The first gap of a non-separable three-dimensional optical lattice, without searching the zone

An atom in the infinite continuum has H = −(∂x² + ∂y² + ∂z²) + V, of period 2π in each coordinate, with

V = −1.5 C₁ − 1.5 C₂ − 2.5 C₃ − 2 C₄ + C₅ + 2 C₆ + 1.5 C₇
C₁ = cos x
C₂ = cos y
C₃ = cos z
C₄ = cos x cos z
C₅ = cos 2z
C₆ = cos 2y cos z
C₇ = cos 2x cos 2y

All quantities are dimensionless, and Eₙ(k) is the nth Bloch level. Bound Δ = min E₂(k) − max E₁(k).

Bounds are rounded outwards (lower ones down, upper ones up). Percentages and bounds on Δ come from the printed numbers.

First compare with separable potentials. For factors in [−1, 1], a product falls short of 1 by at most the sum of their shortfalls, and is at most the mean of their squares. Both bounds are exact at the origin:

−1 + cos x + cos z ≤ C₄ ≤ 1/2 + (1/4) cos 2x + (1/4) cos 2z
−1 + cos 2y + cos z ≤ C₆ ≤ 1/2 + (1/4) cos 4y + (1/4) cos 2z
−1 + cos 2x + cos 2y ≤ C₇ ≤ 1/2 + (1/4) cos 4x + (1/4) cos 4y
V ≥ V₋ = −4.5 − 1.5 cos x + cos 2x − 1.5 cos y + 3.5 cos 2y − 0.5 cos z + 0.5 cos 2z
V ≤ V₊ = 3.75 − 3.5 cos x + 0.375 cos 4x − 1.5 cos y + 0.875 cos 4y − 4.5 cos z + 1.5 cos 2z

Their bands are sums of one-dimensional bands, whose edges are periodic or antiperiodic levels. Leaving out the constants:

axis | V₋: band 1 starts above | V₋: band 2 starts above | V₊: band 1 ends below
x | −0.576 | 0.221 | −2.232
y | −1.349 | −1.173 | −0.715
z | −0.113 | 0.361 | −2.480

So E₁ ≤ 3.75 − 2.232 − 0.715 − 2.48 = −1.677 and, exciting along y, E₂ ≥ −4.5 − 0.576 − 1.173 − 0.113 = −6.362. These bounds overlap, so they don't decide whether there is a gap.

Next put walls at x, y, z = ±π. Every Bloch state is allowed by free (Neumann) walls, and every state within hard (Dirichlet) walls obeys any Bloch condition. So at all k, E₂ is at least the second free level N₂, and E₁ at most the first hard level D₁. The box's states separate by parity. Term by term V ≥ −(1.5×1 + 1.5×1 + 2.5×1 + 2×1 + 1×1 + 2×1 + 1.5×1) = −12, and subdividing the cell proves V ≥ v = −8.59.

The factor cosⁿ(x/2) vanishes on the walls, and has ⟨−∂x²⟩ = n²/(8n − 4) and ⟨cos hx⟩ = n!²/[(n − h)!(n + h)!]. The product with n = 4, 1 and 3 has kinetic energy 4/7 + 1/4 + 9/20, and ⟨C₁⟩ = 4/5, ⟨C₂⟩ = 1/2, ⟨C₃⟩ = 3/4, ⟨C₄⟩ = 3/5, ⟨C₅⟩ = 3/10, ⟨C₆⟩ = 0 and ⟨C₇⟩ = 0. So D₁ ≤ −3.453.

N₂ is the least of the second all-even free level and the other parities' lowest ones.

In large bases of sines and cosines, Ritz's method and a Schur complement, with V ≥ −8.59 on the omitted functions, give:

walls | first function | its energy | lowest level | second level
free | 1 | 0 | [−3.812, −3.810] | [−1.335, −1.333]
free | sin(z/2) | 1.5 | [−1.835, −1.834] | –
free | sin(y/2) | 1 | [−3.42409, −3.42403] | –
free | sin(x/2) | 1 | [−1.501, −1.500] | –
free | sin(y/2) sin(z/2) | 2.5 | [−1.185, −1.184] | –
free | sin(x/2) sin(z/2) | 2 | [−0.238, −0.237] | –
free | sin(x/2) sin(y/2) | 2 | [−0.666, −0.665] | –
free | sin(x/2) sin(y/2) sin(z/2) | 3 | [1.111, 1.112] | –
hard | cos(x/2) cos(y/2) cos(z/2) | −2.5 | [−3.77743, −3.77740] | –

So N₂ ≥ −3.42409, from the sin(y/2) level, D₁ ≤ −3.77740, and Δ ≥ 0.35331. Conversely, E₂ ≤ −3.42403 at k = (0, 1/2, 0) and E₁ ≥ −3.77743 at (1/2, 1/2, 1/2), so Δ ≤ 0.35340. Reflected in the walls, a box's states are Bloch states, and here the walls lose nothing within the precision. Smaller bases, with at least one function for each level, fall short of that upper bound on Δ as follows.

kinetic energy up to | free functions | N₂ ≥ | D₁ ≤ | Δ ≥ | relative shortfall | time
1 | 11 | −7.92 | −2.49 | −5.43 | 1637% | 40 ms
2.5 | 35 | −6.52 | −2.49 | −4.03 | 1240% | 0.1 s
5 | 78 | −4.85 | −3.46 | −1.39 | 493% | 40 ms
10 | 184 | −3.52 | −3.71 | 0.19 | 46% | 47 ms
20 | 471 | −3.4256 | −3.7736 | 0.3480 | 1.5% | 84 ms

Moving one pair of walls to 0 and 2π gives N₂ ≥ −3.811 and D₁ ≤ −1.47 for x; N₂ ≥ −3.78 and D₁ ≤ −3.423 for y; N₂ ≥ −3.811 and D₁ ≤ −1.802 for z. Each of these fails to separate the bands.